Second-order bounds on the dipole moment μ_z of thioformaldehyde

Thioformaldehyde, H₂CS, is planar (yz), with C–S in that order along the twofold axis z. It has C–H = 1.10 Å, C–S = 1.61 Å and ∠HCS = 123°. Ĥ is the Coulomb Hamiltonian of 10 electrons (14 more are frozen) in 9 orbitals: 6a₁² 2b₂² 7a₁² 2b₁² 3b₂² of Hartree–Fock (RHF) in cc-pVDZ, and the 4 virtual combinations closest to the STO-3G space. Its rounded integrals define a finite-basis problem, not the continuum one. Energies are in Eh, with totals counted from E(RHF) = −436.529 Eh. The Fock levels are 6a₁ −0.809 (38% on C), 2b₂ −0.633 (53% on C), 7a₁ −0.538 (64% on S), 2b₁ −0.415 (59% on S), 3b₂ −0.348 (91% on S), 3b₁ 0.148 (59% on C), 8a₁ 0.502 (42% on C), 4b₂ 0.615 (52% on H) and 9a₁ 0.622 (47% on C). Percentages are uncertified weights of orbitals on sets of like atoms and, below, of vectors in excitations i → a of the RHF determinant (only the largest are listed).

ψ is the lowest of 1408 ¹A₁ states (in C₂v), and A is the dipole moment μ_z, Σqz over all charges q, about the centre of nuclear charge (in D). Operators are projected on these states. Enclose ⟨A⟩ in ψ with a width quadratic in the error of the trial states φ: configuration interaction truncated by excitation rank. A sharp floor under the second level may be used. Bounds are rounded outwards. Widths are taken from the printed bounds; other table entries, intermediate steps and diagnostics use unrounded values.

As exceptions, shares of the width and ratios quoted in the text come from the printed numbers. The bound s on the sine of φ's angle to ψ is rounded up.

The one-electron matrix of A has the rounded eigenvalues −4.96, −2.92, −2.49, 0.99, 4.6, 4.73, 6.17, 7.83, 8.14, and the frozen electrons add −14.75. Filling the unrounded ones from either end with 5 pairs gives A₋ = −24.4 ≤ A ≤ A₊ = 48.2. The second ¹A₁ level (84% 2b₁ → 3b₁), rounded down, is β = 0.266. A verified Cholesky factorization of Ĥ − β plus a rank-one term proves that only ψ lies below it (this step needs the whole matrix, and is not timed below). Let E and a be the means in φ, r = (Ĥ − E)φ, σ = ‖r‖ and f = (A − a)φ. By Temple and Eckart, the sine of φ's angle to ψ is at most s = σ/√(σ² + (β − E)²).

For x ⊥ φ, subtracting [Ĥ, |x⟩⟨φ| − |φ⟩⟨x|] from A leaves ⟨A⟩ unchanged since ψ is an eigenstate (the hypervirial theorem). In φ, the mean becomes a′ = a − 2⟨r, x⟩ and the spread ρ = ‖f − Kx‖, where K is Ĥ − E projected off φ. Splitting ψ along and across φ then puts ⟨A⟩ between a′ ∓ 2sρ + s²(A∓ − a′ ∓ 2σ‖x‖), and solving Kx ≈ f removes the term linear in s.

CISDTQ5 has E = −0.0830 and σ = 0.01212, so s = 0.01212/√(0.01212² + 0.3490²) ≈ 0.0348. It has a = −1.579, ‖f‖ = 6.329 and ⟨r, f⟩ = −7.02×10⁻⁵. On f, K has mean 0.69788 and root mean square 0.72249, so the best multiple is x = (0.69788/0.72249²) f = 1.34 f, with ρ = 6.329×√(1 − (0.69788/0.72249)²) ≈ 1.64. With x minimizing ρ among m vectors f, Kf, …:
m | ms | ρ | ‖x‖ | a′ | 2sρ | lower | upper
0 | – | 6.33 | 0 | −1.579 | 0.439 | −2.05 | −1.07
1 | 10 | 1.64 | 8.46 | −1.578 | 0.114 | −1.72 | −1.40
2 | 21 | 1.17 | 9.13 | −1.577 | 0.0815 | −1.69 | −1.43
4 | 35 | 0.578 | 10.2 | −1.578 | 0.0401 | −1.65 | −1.47
8 | 52 | 0.0899 | 10.7 | −1.578 | 0.00624 | −1.62 | −1.51
16 | 78 | 0.00199 | 10.7 | −1.578 | 0.000138 | −1.606 | −1.517
32 | 120 | 5.22×10⁻⁷ | 10.7 | −1.578 | 3.62×10⁻⁸ | −1.606 | −1.517

At m = 8 the bounds are −1.578 − 0.00624 − 0.00120×(22.82 + 0.26) and −1.578 + 0.00624 + 0.00120×(49.78 + 0.26). The two terms in ρ are then 11% of the width, against 90% at m = 0. The last x is 64% 2b₁ → 3b₁, 13% 7a₁ → 8a₁ and 7.8% 3b₂ → 4b₂, and its largest contributions to a′ − a are 0.00011 (6a₁ 2b₂ 7a₁² 2b₁² → 3b₁² 8a₁² 4b₂ 9a₁), 0.00011 (6a₁ 2b₂ 7a₁² 2b₁² → 3b₁² 8a₁ 4b₂ 9a₁²) and 9.0×10⁻⁵ (6a₁² 7a₁² 2b₁² → 3b₁² 8a₁² 9a₁²).

Diagonalization gives −1.5776, from which these errors are counted. Each row uses the first m within 15% of its best width (before clipping to A's range), and the last column divides its width by 0.520, the distance from RHF's −2.098 to the uncertified true −1.578 (A₋ or A₊ marks a bound no better than that):
φ | dimension | σ | s | error of a | of the last a′ | width at m = 0 | m used | lower | upper | relative width
RHF | 1 | 0.352 | 0.799 | −0.52 | 0.19 | 66 | 1 | A₋ | 40 | 120
CISD | 73 | 0.108 | 0.300 | 0.022 | −0.0064 | 15 | 8 | −4.0 | 3.2 | 14
CISDT | 289 | 0.0951 | 0.266 | −0.054 | −0.0028 | 13 | 8 | −3.5 | 2.2 | 11
CISDTQ | 737 | 0.0217 | 0.0622 | 0.0031 | −0.00025 | 2.0 | 8 | −1.69 | −1.36 | 0.63
CISDTQ5 | 1144 | 0.0121 | 0.0348 | −0.0010 | −4.6×10⁻⁵ | 0.98 | 8 | −1.62 | −1.51 | 0.21
CISDTQ56 | 1357 | 0.00242 | 0.00693 | 2.1×10⁻⁵ | −2.4×10⁻⁶ | 0.19 | 16 | −1.5788 | −1.5752 | 0.0069

From CISD to CISDTQ56, s falls 43-fold, the plain width 79-fold and the corrected one 2000-fold. The RHF value, −2.097895, is first excluded by CISDTQ, and CISDTQ56 proves that correlation in this space raises ⟨A⟩ by 0.5190 to 0.5227 D. ⟨A⟩ is negative, as CISDTQ is the first to prove. Of the uncertified shift, 0.520, changes of occupation (chiefly 2b₂ −0.020, 7a₁ −0.021, 2b₁ −0.072, 3b₁ +0.075 and 4b₂ +0.020) supply 0.246. The other 0.274 is off-diagonal, A_pq times the density matrix, with its largest terms from 2b₁–3b₁ (2×3.55×0.0453 ≈ 0.32) and 3b₂–4b₂ (2×1.89×0.0139 ≈ 0.053).

Changing C–H from 1.10 Å, with new orbitals, CISDTQ56 gives:
C–H | RHF | range | s | m | ρ | a′ | lower | upper
1.00 Å | −2.16 | [−23.4, 48.2] | 0.0051 | 16 | 0.0017 | −1.6890 | −1.6896 | −1.6877
1.30 Å | −1.87 | [−25.9, 48.7] | 0.012 | 16 | 0.0025 | −1.238 | −1.242 | −1.231
1.50 Å | −1.53 | [−27.2, 49.4] | 0.019 | 16 | 0.0035 | −0.752 | −0.762 | −0.736
1.80 Å | −0.85 | [−28.9, 50.7] | 0.046 | 16 | 0.0087 | 0.23 | 0.16 | 0.34

So ⟨A⟩ rises at each step from 1.00 Å to 1.80 Å, and it has opposite signs at 1.50 Å and 1.80 Å.